An infinite Lieb-lattice sheet of Br, with a cell of 9.2 bohr and model ions

The sheet has two perpendicular axes of 9.2 bohr, and each cell holds Br at (0, 0, 0), (1/2, 0, 0), (0, 1/2, 0), given as two fractions of those axes and a height z in bohr. The atoms are clamped model ions, with Z = 7, r_c = 0.8 for Br. They repel as point charges, and attract an electron by −Z[erf(2r/r_c + 2) + erf(2r/r_c − 2)]/2r. Electrons, N = 21 per cell, move in all of three-dimensional space with kinetic energy p²/2 and repulsion 1/r (atomic units). Bound the ground-state energy per cell, e, in the limit of large periodic supercells. Then do the same for a second geometry (puckered sheet), with N = 28. That sheet has two perpendicular axes of 6.9 and 9.5 bohr, and each cell holds Br at ±(0, 0.09, 2.2), ±(1/2, 0.41, 2.2), given as two fractions of those axes and a height z in bohr.

Bounds are rounded outwards (lower ones down, upper ones up). Gaps, percentages and bounds on energy differences come from the printed numbers.

From below. Replace the repulsion by erf(r/s)/r with s = 1.4, which is smaller and has a positive Fourier transform. Its energy then lies above its tangent at any reference charge (Onsager). Neutralize each ion by Gaussian clouds ∝ exp(−r²/w²), with the charges 7 (w = 1.7). The electrons become independent, and a cloud of charge q adds q erf(r/√(w² + s²))/r to its ion's potential, which makes it short-ranged:

r | 0.4 | 0.8 | 2 | 3 | 4
Br | 2.2 | −0.94 | −0.70 | −0.13 | −0.018

The constants per cell are −N/(s√π) = −8.463 for the electrons' self-energy, −29.811 for the clouds', and 0.853 from the leftover repulsions Σqq′ erfc(d/√(w² + w′² + s²))/d between sites at distance d. They come from these pairs, at unrounded d:

pair | d | number per cell | energy
Br–Br | 4.600 | 4 | 0.825
Br–Br | 6.505 | 4 | 0.028
others | – | – | 0.0001

Neumann walls can only lower the levels, so cut space at a centred slab of thickness 10. Outside it the potential exceeds −0.0056, so nothing there lies below the Fermi level, −0.177. Each screened ion's potential is negative from the walls on, so adding its mirror images lowers the potential inside and makes it periodic. Those bands are certified with 3200 cosine and plane waves, where a Schur complement for the others costs 0.015, and on 36 k-points, where concavity in k costs 0.068. With both allowances they sum to at least −8.757, and the occupied ones, with all but the farthest waves' part of that complement, are:

band | parity | near k = 0 | sampled range | electrons | energy
1 | even in z | −0.853 | −0.853 to −0.815 | 2 | −1.674
2 | even in z | −0.753 | −0.768 to −0.753 | 2 | −1.527
3 | even in z | −0.692 | −0.761 to −0.692 | 2 | −1.443
4 | even in z | −0.437 | −0.437 to −0.318 | 2 | −0.812
5 | even in z | −0.435 | −0.435 to −0.303 | 2 | −0.702
6 | odd in z | −0.303 | −0.303 to −0.264 | 2 | −0.573
7 | even in z | −0.221 | −0.277 to −0.221 | 2 | −0.496
8 | odd in z | −0.216 | −0.232 to −0.216 | 2 | −0.453
9 | even in z | −0.213 | −0.227 to −0.201 | 2 | −0.434
10 | odd in z | −0.168 | −0.223 to −0.168 | 1.67 | −0.322
11 | even in z | −0.025 | −0.199 to −0.025 | 1.11 | −0.212
12 | even in z | −0.022 | −0.181 to −0.022 | 0.22 | −0.040
The energies total −8.688. Concavity, the farthest waves and rounding take off another 0.069.

From above. Take Bloch orbitals that vanish on the walls (2959 waves, periodic parts frozen around each of 9 k-points). Confining the electric field to the slab can only raise its energy (Thomson), which bounds the electrostatics by an Ewald sum over mirror images, whose cores only repel. The freezing damps exchange at separation r by no more than a factor 1 − (r/15)², and what lies beyond is negative and dropped.

trial state | kinetic | ions and Hartree ≤ | exchange ≤ | e ≤ | time
unpolarized | 13.055 | −45.429 | −6.939 | −39.31 | 15 s

The lower bound depends on the clouds as follows, each with its own s. The sums list the three constants in the order above, and gaps are relative to the trial state's exchange energy.

clouds | s | constants + bands | e ≥ | gap to −39.31, over 6.939 | time
points (w = 0) | 2.2 | −5.385 − 37.698 + 0.133 − 8.711 | −51.67 | 178% | 6 s
7 (w = 1.7) | 1.4 | −8.463 − 29.811 + 0.853 − 8.757 | −46.18 | 99% | 5 s

At fixed clouds, s trades two losses, measured here in the best trial state: the dropped repulsion erfc(r/s)/r, mirror images included, and the energy of the density's fluctuations about its mean.

s | dropped repulsion | fluctuations | constants + bands | e ≥
0.63 | 0.637 | 12.4 | −18.806 − 33.370 + 0.384 − 2.251 | −54.05
0.98 | 1.56 | 6.29 | −12.090 − 31.945 + 0.533 − 4.075 | −47.58
1.4 | 3.19 | 3.38 | −8.463 − 29.811 + 0.853 − 8.757 | −46.18
1.8 | 5.18 | 2.11 | −6.582 − 27.615 + 1.358 − 14.358 | −47.20
2.1 | 6.89 | 1.56 | −5.642 − 25.981 + 1.891 − 18.938 | −48.67

The walls can also be moved in. The spreads are the electrons' uncertified rms z.

slab | potential outside ≥ | e ≥ (Neumann) | spread | e ≤ (Dirichlet) | spread
6 | −0.38 | −47.99 | some at the floor | −38.61 | 1.07
8 | −0.054 | −46.24 | 1.20 | −39.22 | 1.18
10 | −0.0056 | −46.18 | 1.18 | −39.31 | 1.23

So −46.18 ≤ e ≤ −39.31, a gap of 0.327 per electron. Per cell it is 99% of the trial exchange energy and 17% of the upper bound's size. Narrowing the slab to 6 costs 1.81 below and 0.70 above, and there the proved floor outside, which is not sharp, limits the Fermi level. At s = 1.4 the two losses make up 46.4% and 49.2% of the gap, and the band sum's allowances 1.2%, which leaves 3.2% for the rest.

The second sheet. With s = 1.4 and the clouds 7 (w = 1.7), the pair terms include 0.828 from 4 Br–Br at 4.598, 0.341 from 2 Br–Br at 4.721, 0.013 from 4 Br–Br at 6.900, 0.005 from 4 Br–Br at 7.324 and 0.010 from 8 Br–Br at 7.337. In a slab of 14, the floor outside is −0.0060 and the bands fill to −0.130:

band | near k = 0 | sampled range | electrons | energy
1 | −0.857 | −0.857 to −0.804 | 2 | −1.667
2 | −0.817 | −0.840 to −0.789 | 2 | −1.625
3 | −0.745 | −0.774 to −0.717 | 2 | −1.498
4 | −0.688 | −0.758 to −0.688 | 2 | −1.441
5 | −0.386 | −0.391 to −0.354 | 2 | −0.763
6 | −0.362 | −0.387 to −0.354 | 2 | −0.748
7 | −0.334 | −0.376 to −0.334 | 2 | −0.698
8 | −0.325 | −0.376 to −0.314 | 2 | −0.670
9 | −0.284 | −0.307 to −0.284 | 2 | −0.591
10 | −0.280 | −0.302 to −0.279 | 2 | −0.576
11 | −0.207 | −0.207 to −0.177 | 2 | −0.391
12 | −0.192 | −0.201 to −0.168 | 2 | −0.358
13 | −0.172 | −0.179 to −0.125 | 1.82 | −0.285
14 | −0.159 | −0.159 to −0.124 | 1.72 | −0.252
15 | −0.116 | −0.140 to −0.096 | 0.23 | −0.031
16 | −0.104 | −0.140 to −0.095 | 0.23 | −0.031
The energies total −11.625. Concavity, the farthest waves and rounding take off another 0.137.

trial state | kinetic | ions and Hartree ≤ | exchange ≤ | e ≤ | time
unpolarized | 17.551 | −60.500 | −9.119 | −52.06 | 26 s

clouds | s | constants + bands | e ≥ | gap to −52.06, over 9.119 | time
points (w = 0) | 2.2 | −7.181 − 50.264 + 0.183 − 11.699 | −68.97 | 185% | 26 s
7 (w = 1.7) | 1.4 | −11.284 − 39.748 + 1.198 − 11.762 | −61.60 | 105% | 23 s

s | dropped repulsion | fluctuations | constants + bands | e ≥
0.63 | 0.854 | 16.7 | −25.075 − 44.493 + 0.534 − 3.060 | −72.10
0.98 | 2.10 | 8.51 | −16.120 − 42.593 + 0.743 − 5.631 | −63.61
1.4 | 4.30 | 4.63 | −11.284 − 39.748 + 1.198 − 11.762 | −61.60
1.8 | 7.04 | 2.93 | −8.776 − 36.819 + 1.919 − 19.413 | −63.09
2.1 | 9.41 | 2.19 | −7.523 − 34.641 + 2.695 − 25.707 | −65.18

slab | potential outside ≥ | e ≥ (Neumann) | spread | e ≤ (Dirichlet) | spread
10 | −0.37 | −63.64 | some at the floor | −51.43 | 2.40
12 | −0.055 | −61.65 | 2.50 | −51.97 | 2.49
14 | −0.0060 | −61.60 | 2.48 | −52.06 | 2.52

So −61.60 ≤ e ≤ −52.06, a gap of 0.341 per electron. Per atom (3 in the first cell and 4 in the second), the second energy minus the first lies between −2.30 and 2.38, though the upper bounds alone differ by 0.09.